Anticommutation bounds for the Kitaev model on a ring of 7 with a dangling site on each vertex

With Pauli matrices X, Y, Z on 14 sites, H is the sum of
−2XᵢXⱼ on i–j = 1–2, 3–4, 5–12, 6–13, 7–14
−3YᵢYⱼ on i–j = 1–8, 2–3, 4–5, 6–7
−3ZᵢZⱼ on i–j = 1–7, 2–9, 3–10, 4–11, 5–6
Bound its lowest eigenvalue E₀.

Bounds are rounded outwards (lower ones down, upper ones up). Percentages come from the printed bounds.

The 14 terms alone give E₀ ≥ −5×2 − 9×3 = −37. If strings P anticommute in pairs, (Σ cP)² = Σ c². Split H into such groups, and add up their minima:
  −2X₁X₂ − 3Y₂Y₃ − 3Z₂Z₉ ≥ −√22
  −2X₃X₄ − 3Y₄Y₅ − 3Z₄Z₁₁ ≥ −√22
  −2X₅X₁₂ ≥ −2
  −2X₆X₁₃ − 3Y₆Y₇ − 3Z₅Z₆ ≥ −√22
  −2X₇X₁₄ ≥ −2
  −3Y₁Y₈ − 3Z₁Z₇ ≥ −√18
  −3Z₃Z₁₀ ≥ −3
So E₀ ≥ −3×√22 − 2×2 − √18 − 3 ≥ −25.314.

Halving some terms between two groups does better:
  −X₁X₂ − 3Y₁Y₈ − 1.5Z₁Z₇ ≥ −3.5
  −X₁X₂ − 1.5Y₂Y₃ − 3Z₂Z₉ ≥ −3.5
  −X₃X₄ − 1.5Y₂Y₃ − 3Z₃Z₁₀ ≥ −3.5
  −X₃X₄ − 1.5Y₄Y₅ − 3Z₄Z₁₁ ≥ −3.5
  −2X₅X₁₂ − 1.5Y₄Y₅ − 1.5Z₅Z₆ ≥ −√8.5
  −2X₆X₁₃ − 1.5Y₆Y₇ − 1.5Z₅Z₆ ≥ −√8.5
  −2X₇X₁₄ − 1.5Y₆Y₇ − 1.5Z₁Z₇ ≥ −√8.5
So E₀ ≥ −4×3.5 − 3×√8.5 ≥ −22.747.

From above, take a stabilizer state with X₅X₁₂ = X₆X₁₃ = X₇X₁₄ = Y₁Y₈ = Z₂Z₉ = Z₃Z₁₀ = Z₄Z₁₁ = +1. The other 7 terms average 0, as each anticommutes with one of these (X₁X₂ with Y₁Y₈, X₃X₄ with Z₃Z₁₀, Y₂Y₃ with Z₂Z₉, Y₄Y₅ with X₅X₁₂, Y₆Y₇ with X₆X₁₃, Z₁Z₇ with X₇X₁₄, Z₅Z₆ with X₅X₁₂). So E₀ ≤ −4×3 − 3×2 = −18.

A Lanczos vector on 16,384 states certifies E₀ ≤ −22.51609. Relative to that upper bound, the groups are 1.0% off and the stabilizer state 20%. A moment bound minimizes ⟨H⟩ requiring only ⟨O†O⟩ ≥ 0, for O in the span of 1 and:
  the 42 single Paulis (14 moments after symmetry): no gain over −37
  the 14 terms, knowing only which anticommute (Lovász): E₀ ≥ −22.731, 0.95% off
  the terms, with their true products (84 moments): E₀ ≥ −22.731, 0.95% off
  + all strings on a site or bond (112 moments): E₀ ≥ −22.731, 0.95% off
  + products of touching terms (245 moments, 0.1 s): E₀ ≥ −22.532, 0.071% off
  + products of any two terms (749 moments, 0.6 s): E₀ ≥ −22.51645, 0.0016% off

Uncertified means of each type of term:
term | Lovász | last relaxation | a ground state
XX | 0.533 | 0.548 | 0.548
YY | 0.564 | 0.545 | 0.545
ZZ | 0.709 | 0.700 | 0.700